The magnetization curve of the spin-½ Heisenberg sawtooth chain

Each cell n ∈ ℤ has spins aₙ and bₙ of length ½ (ħ = 1), and

H = H₀ − h Sᶻ_total, with H₀ = Σₙ [aₙ·bₙ + bₙ·aₙ₊₁ + 2 aₙ·aₙ₊₁].

Bound M, the ground state's Sᶻ per cell, for h ≥ 0.

Bounds on energies, M and h are rounded outwards (lower ones down, upper ones up). Widths come from the printed bounds.

Let e(h) be the ground-state energy per cell. At h = 3.2, the translates of

K = 0.5 a₁·b₁ + 0.5 a₂·b₂ + 0.5 b₁·a₂ + 0.5 b₂·a₃ + a₁·a₂ + a₂·a₃ − 0.75 aᶻ₁ − 1.7 aᶻ₂ − 0.75 aᶻ₃ − 1.6 bᶻ₁ − 1.6 bᶻ₂

add up to H. The lowest sectors of K begin at −0.969 for total Sᶻ = −½ (10 states), −2.578 for ½ (10), −2.8153 for 3/2 (5) and −2.2 for 5/2 (1). So e(3.2) ≥ −2.816.

Below, L ≤ e comes in the same way from clusters of up to eleven spins, with optimized weights. These are separate certificates, which are not printed, and L(3.2) = −2.681 improves on the bound from K. A matrix-product state with ⟨H₀⟩ ≤ ε and magnetization m (both rounded safely) gives e ≤ U = ε − hm, rounded up. Reversing all spins shows that M ≥ 0 for h > 0. A ground state at h is a trial state at h′, so (h′ − h)M ≤ U(h) − L(h′), and the best h′ on each side gives the last column. A cluster certificate proves M = 1 for h > 5.001.

h | ε | m | U | L | proved M
0 | −0.9826 | 0.0001 | −0.9826 | −1.021 | within ±0.48
0.4 | −0.9665 | 0.4376 | −1.1415 | −1.177 | 0.30 to 0.52
0.8 | −0.9452 | 0.4739 | −1.3243 | −1.366 | 0.37 to 0.55
1.2 | −0.9195 | 0.5 | −1.5195 | −1.564 | 0.42 to 0.57
1.6 | −0.8879 | 0.5221 | −1.7232 | −1.764 | 0.45 to 0.59
2 | −0.8404 | 0.5485 | −1.9374 | −1.973 | 0.47 to 0.62
2.4 | −0.7785 | 0.5766 | −2.1623 | −2.194 | 0.49 to 0.65
2.8 | −0.6996 | 0.6069 | −2.3989 | −2.43 | 0.53 to 0.69
3.2 | −0.5996 | 0.6402 | −2.6482 | −2.681 | 0.56 to 0.71
3.6 | −0.4715 | 0.6778 | −2.9115 | −2.946 | 0.60 to 0.75
4 | −0.3028 | 0.7222 | −3.1916 | −3.215 | 0.63 to 0.79
4.4 | −0.0657 | 0.7785 | −3.4911 | −3.507 | 0.69 to 0.86
4.8 | 0.3362 | 0.8655 | −3.8182 | −3.834 | 0.77 to 0.96
5.2 | 1 | 1 | −4.2 | −4.2 | 1

The trial magnetization rises at every step of this grid until it saturates.

At h = 2.4, the rows 1.2 and 3.2 give (−1.564 + 2.1623)/1.2 ≤ M ≤ (−2.1623 + 2.681)/0.8. That interval depends on the cluster (a run of sites in the order a₁, b₁, a₂, …) as follows. The row a₁…a₃ beats the −2.816 of K on the same cluster, because K has simple weights in place of the optimal ones.

best of up to three clusters of each length, by the sum of both L | L(1.2) | L(3.2) | M(2.4) | width, as a part of saturation | time
a₁b₁a₂ | −2.10001 | −3.10001 | 0.05 to 1 | 95% | 0.03 s
a₁…b₂ | −2.10001 | −3.10001 | 0.05 to 1 | 95% | 0.05 s
a₁…a₃ | −1.635 | −2.80001 | 0.43 to 0.80 | 37% | 0.06 s
a₁…b₃ | −1.635 | −2.80001 | 0.43 to 0.80 | 37% | 0.08 s
a₁…a₄ | −1.625 | −2.703 | 0.44 to 0.68 | 24% | 0.2 s
a₁…b₄ | −1.625 | −2.703 | 0.44 to 0.68 | 24% | 0.3 s
a₁…a₅ | −1.567 | −2.698 | 0.49 to 0.67 | 18% | 0.4 s
a₁…b₅ | −1.567 | −2.698 | 0.49 to 0.67 | 18% | 2 s
first table (up to 11 spins) | −1.564 | −2.681 | 0.49 to 0.65 | 16% | 3 s

The rounded table can't prove an exactly flat plateau, but it limits how wide one can be. A state of magnetization M has ⟨H₀⟩ ≥ L + hM for every row of the first table. To be a ground state it must lie at or below every trial energy, which is possible only between the fields listed here for chosen values of M.

M | ⟨H₀⟩ ≥ | lowest h | highest h
0 | −1.021 | 0 | (−0.9665 + 1.021)/0.4376 ≤ 0.13
1/2 | −0.964 | (−0.964 + 0.9665)/(0.5 − 0.4376) ≥ 0.04 | (−0.7785 + 0.964)/(0.5766 − 0.5) ≤ 2.43